Two-electron density-matrix bounds for difluorovinylidene (C₂F₂), (12e, 11o)

The model geometry is planar C2v, with these bond lengths in Å: C1–F1, C1–F2 1.30; C1–C2 1.35. Angle: F1–C1–F2 114°. H is the Coulomb Hamiltonian of 12 electrons in the 11 natural orbitals of a ¹A₁ CASSCF/def2-SVP solution, with 9 inner orbitals (5 a₁, 1 a₂, 3 b₂) kept full. This finite model is defined by its integrals in double precision, and its lower bounds say nothing about the continuum.

Orbitals (C2v labels; main atomic weights):
1 (b₁): π(C–F); F 2p 91%, C1 2p 8%
2 (a₁): σ(C–F, C–C); C1 2s 38%, F 2p 25%, C2 2p 16%
3 (b₂): σ(C–F); F 2p 70%, C1 2p 26%
4 (a₁): σ(C–F, C–C); F 2p 45%, C1 2p 34%
5 (b₁): π(C1–C2); C2 2p 54%, C1 2p 43%
6 (a₁): on C2; C2 2s 59%, C2 2p 40%
7 (b₂): C2 2p
8 (b₁): π*(C1–C2); C1 2p 48%, C2 2p 45%
9 (a₁): σ*(C–F, C–C); C1 2s 55%, F 2p 17%
10 (b₂): σ*(C–F); C1 2p 57%, F 2p 20%, non-valence 12%
11 (a₁): σ*(C1–C2); C1 2p 43%, C2 2p 22%, non-valence 10%

The determinant Φ with occupations |22222200000⟩ lies at −274.2046 hartree. E is H's lowest singlet eigenvalue, in millihartree (mEh) from there, and −E will be called the correlation energy. How closely does each positivity condition bound E, and what does it forbid?

Energy bounds are rounded outwards (lower ones down, upper ones up). The gaps and percentages that follow come from the printed numbers, and are rounded down where marked ≥.

⟨H⟩ is linear in the one- and two-electron density matrices (the moments), so its minimum under conditions that every state obeys is a lower bound, here certified in interval arithmetic. The minimizing moments are called the optimum. With annihilators a, occupations n = a†a and their total N, ⟨B†B⟩ ≥ 0 for any linear combination B of monomials aa (D), a†a† (Q) or a†a (G). For aaa (T1) or a†aa (T2), the three-electron terms cancel in ⟨B†B + BB†⟩ ≥ 0. The moments are spin-invariant, and obey the sum rules ⟨X(N − 12)⟩ = ⟨XS_z⟩ = 0 for X = 1 or a†a. So the 12 electrons form 21 singlet and 45 triplet pairs, and the 10 holes 15 and 30. The 1,111 distinct moments fill blocks of these sizes.
operators | A₁ | A₂ | B₁ | B₂
D, Q, spin 0 | 27 | 9 | 15 | 15
D, Q, spin 1 | 16 | 9 | 15 | 15
G, spin 0 | 43 | 18 | 30 | 30
G, spin 1 | 43 | 18 | 30 | 30
T1, spin 1/2 | 130 | 90 | 110 | 110
T1, spin 3/2 | 40 | 45 | 40 | 40
T2, spin 1/2 | 395 | 270 | 333 | 333
T2, spin 3/2 | 170 | 135 | 150 | 150

H couples Φ by V = 104 mEh to a function with occupations |22222020000⟩ that lies Δ = 468 above it, so those two alone reach about Δ/2 − √(V² + Δ²/4) = −22. Full CI (15,548 ¹A₁ functions) gives a state Ψ with the leading weights |22222200000⟩ 0.894, |22222020000⟩ 0.035, |22220202000⟩ 0.028, |21221201100⟩ 0.0040, |22112200110⟩ 0.0035, |22211201001⟩ 0.0029 and occupations 1.997, 1.984, 1.978, 1.978, 1.926, 1.917, 0.079, 0.079, 0.027, 0.018, 0.017. Ψ proves E ≤ −144.242 and is numerically exact, so a lower bound's gap to that is its own slack. Among cheaper upper bounds, CISD (145 functions) gives −133.2, CISDT (901 functions) gives −134.3 and CISDTQ (3,491 functions) gives −143.85.

In the ladder, Pauli caps each spin orbital at one electron. An eigenvalue is the least value of a condition's mean square over B with coefficients of norm 1, and the last column has those below −10⁻⁵ of the next two conditions, at each optimum.
conditions | E ≥ | gap | gap over −E | seconds | eigenvalues
D | −10444 | 10299.758 | 7141% | 0.4 | Q −4.5, G −27
D+Pauli | −8548 | 8403.758 | 5826% | 0.4 | Q −1.0, G −9.7
DQ | −1873 | 1728.758 | 1199% | 0.4 | G −2.9, T1 −0.50
DG | −186.1 | 41.858 | 29% | 0.7 | Q −0.065, T1 −0.062
DQG | −170.5 | 26.258 | 18% | 0.8 | T1 −0.014, T2 −0.021
DQG+T1 | −154.91 | 10.668 | 7.4% | 2.1 | T2 −0.0045
DQG+T2 | −144.932 | 0.690 | 0.48% | 19 | –
DQG+T1+T2 | −144.932 | 0.690 | 0.48% | 20 | –

D alone lets orbital 4 [σ(C–F, C–C)] hold 5.11 electrons, and Pauli closes 18% of the D gap.

The D+Pauli optimum violates Q, for example on orbital 6 [on C2]. For B = a†₆↑a†₆↓, B†B = (1−n₆↑)(1−n₆↓) = 1 − n₆↑ − n₆↓ + n₆↑n₆↓ has the mean 0.039 in Ψ, but −0.976 in that optimum. In all, Q closes 79% of the D+Pauli gap. Imposing this inequality alone gives E ≥ −8422, or 1.9% of the gain from Q.

The DQ optimum violates G, for example on orbitals 7 [C2 2p] and 10 [σ*(C–F)]. For B = a†₇↑a₁₀↓, B†B = (1−n₇↑)n₁₀↓ = n₁₀↓ − n₇↑n₁₀↓ has the mean 0.008 in Ψ, but −0.612 in that optimum. In all, G closes 98% of the DQ gap. Imposing this inequality alone gives E ≥ −1866, or 0.4% of the gain from G. All of G on these 2 orbitals gives E ≥ −1861, or 0.7% of that gain.

The DG optimum violates Q, for example on orbitals 6 [on C2] and 7 [C2 2p]. Take B₁ = a†₇↑a†₇↓ and B₂ = a†₆↑a†₆↓.
rounded mean of | Ψ | DG
B₁†B₁ = (1−n₇↑)(1−n₇↓) = 1 − n₇↑ − n₇↓ + n₇↑n₇↓ | 0.959 | 0.933
B₂†B₂ = (1−n₆↑)(1−n₆↓) = 1 − n₆↑ − n₆↓ + n₆↑n₆↓ | 0.039 | 0.037
B₁†B₂ = a₇↓a₇↑a†₆↑a†₆↓ = a†₆↑a†₆↓a₇↓a₇↑ | −0.190 | −0.213
In the last column the cross term's size exceeds the Cauchy–Schwarz limit √(0.933×0.037) = 0.186. For B = B₁ + 4B₂, ⟨B†B⟩ = 0.933 + 16×0.037 − 8×0.213 = −0.179, against 0.063 in Ψ. In all, Q closes 37% of the DG gap. Imposing this 2×2 block alone gives E ≥ −185.7, or 2.6% of the gain from Q. All of Q on these 2 orbitals gives E ≥ −185.7, or 2.6% of that gain.

The DQG optimum violates T1, for example on orbitals 5 [π(C1–C2)], 6 [on C2] and 8 [π*(C1–C2)]. Take B₁ = a₈↑a₆↓a₆↑ and B₂ = a₈↑a₅↓a₅↑ (braces are anticommutators).
rounded mean of | Ψ | DQG
{B₁†, B₁} = n₆↑n₆↓n₈↑ + (1−n₆↑)(1−n₆↓)(1−n₈↑) = 1 − n₆↑ − n₆↓ − n₈↑ + n₆↑n₆↓ + n₆↑n₈↑ + n₆↓n₈↑ | 0.072 | 0.060
{B₂†, B₂} = n₅↑n₅↓n₈↑ + (1−n₅↑)(1−n₅↓)(1−n₈↑) | 0.004 | 0.000
{B₁†, B₂} = [n₈↑ + (1−n₈↑)]a†₆↑a†₆↓a₅↓a₅↑ = a†₆↑a†₆↓a₅↓a₅↑ | 0.008 | 0.022
In the last column B₂ has a mean square of about zero, which by Cauchy–Schwarz leaves no room for such a cross term. For B = B₁ − 2B₂, ⟨B†B + BB†⟩ = 0.060 + 4×0.000 − 4×0.022 = −0.028, against 0.056 in Ψ. In all, T1 closes 59% of the DQG gap. Imposing this 2×2 block alone gives E ≥ −170.3, or 1.3% of the gain from T1. All of T1 on these 3 orbitals gives E ≥ −170.2, or 1.9% of that gain.

The DQG optimum violates T2, for example on orbitals 5 [π(C1–C2)], 7 [C2 2p] and 8 [π*(C1–C2)]. Take B₁ = a†₈↓a₇↑a₅↑ and B₂ = a†₇↓a₈↑a₅↑.
rounded mean of | Ψ | DQG
{B₁†, B₁} = n₅↑n₇↑(1−n₈↓) + (1−n₅↑)(1−n₇↑)n₈↓ = n₈↓ + n₅↑n₇↑ − n₅↑n₈↓ − n₇↑n₈↓ | 0.067 | 0.054
{B₂†, B₂} = n₅↑(1−n₇↓)n₈↑ + (1−n₅↑)n₇↓(1−n₈↑) | 0.004 | 0.000
{B₁†, B₂} = −[n₅↑ + (1−n₅↑)]a†₇↑a†₇↓a₈↓a₈↑ = −a†₇↑a†₇↓a₈↓a₈↑ | −0.008 | −0.022
In the last column B₂ has a mean square of about zero, which by Cauchy–Schwarz leaves no room for such a cross term. For B = B₁ + 2B₂, ⟨B†B + BB†⟩ = 0.054 + 4×0.000 − 4×0.022 = −0.034, against 0.051 in Ψ. In all, T2 closes 97% of the DQG gap. Imposing this 2×2 block alone gains next to nothing. All of T2 on these 3 orbitals gives E ≥ −170.2, or 1.2% of the gain from T2.

T2 closes 94% of the DQG+T1 gap. Its eigenvalue −0.0045 at that optimum belongs to B = 0.22 a†₈↑a₉↑a₅↑ − 0.18 a†₂↓a₆↓a₆↑ − 0.18 n₆↓a₆↑ + 0.18 n₁₁↓a₂↑ + 0.18 n₁₁↑a₂↑ + …

The optima's moments, here and above, are uncertified. In this selection, n with no arrow counts both spins, and S is an orbital's spin.
rounded mean of | Ψ | DQG+T1+T2 | DQG+T1 | DQG | DQ
n₁ | 1.997 | 1.996 | 1.994 | 1.994 | 1.372
n₂ | 1.984 | 1.983 | 1.981 | 1.976 | 1.374
n₃ | 1.978 | 1.978 | 1.976 | 1.974 | 1.510
n₄ | 1.978 | 1.977 | 1.974 | 1.974 | 1.397
n₅ | 1.926 | 1.926 | 1.914 | 1.906 | 1.125
n₆ | 1.917 | 1.916 | 1.910 | 1.904 | 1.001
n₇ | 0.079 | 0.081 | 0.096 | 0.102 | 1.008
n₈ | 0.079 | 0.080 | 0.083 | 0.092 | 1.007
n₉ | 0.027 | 0.027 | 0.031 | 0.031 | 0.809
n₁₀ | 0.018 | 0.019 | 0.021 | 0.023 | 0.668
n₁₁ | 0.017 | 0.017 | 0.019 | 0.023 | 0.730
a†₇↑a†₇↓a₆↓a₆↑ | −0.190 | −0.191 | −0.189 | −0.184 | 0.042
a†₈↑a†₈↓a₅↓a₅↑ | −0.168 | −0.168 | −0.168 | −0.169 | −0.500
a†₁₀↑a†₁₀↓a₃↓a₃↑ | −0.050 | −0.050 | −0.052 | −0.055 | −0.084
S₅·S₈ | −0.007 | −0.006 | −0.006 | −0.006 | 0.665
S₃·S₄ | −0.005 | −0.005 | −0.004 | −0.005 | −0.078

So −144.932 ≤ E ≤ −144.242. CISD provably holds at least 133.2/170.5 ≥ 78.1% of the correlation energy by DQG, and 133.2/144.932 ≥ 91.9% by DQG+T1+T2.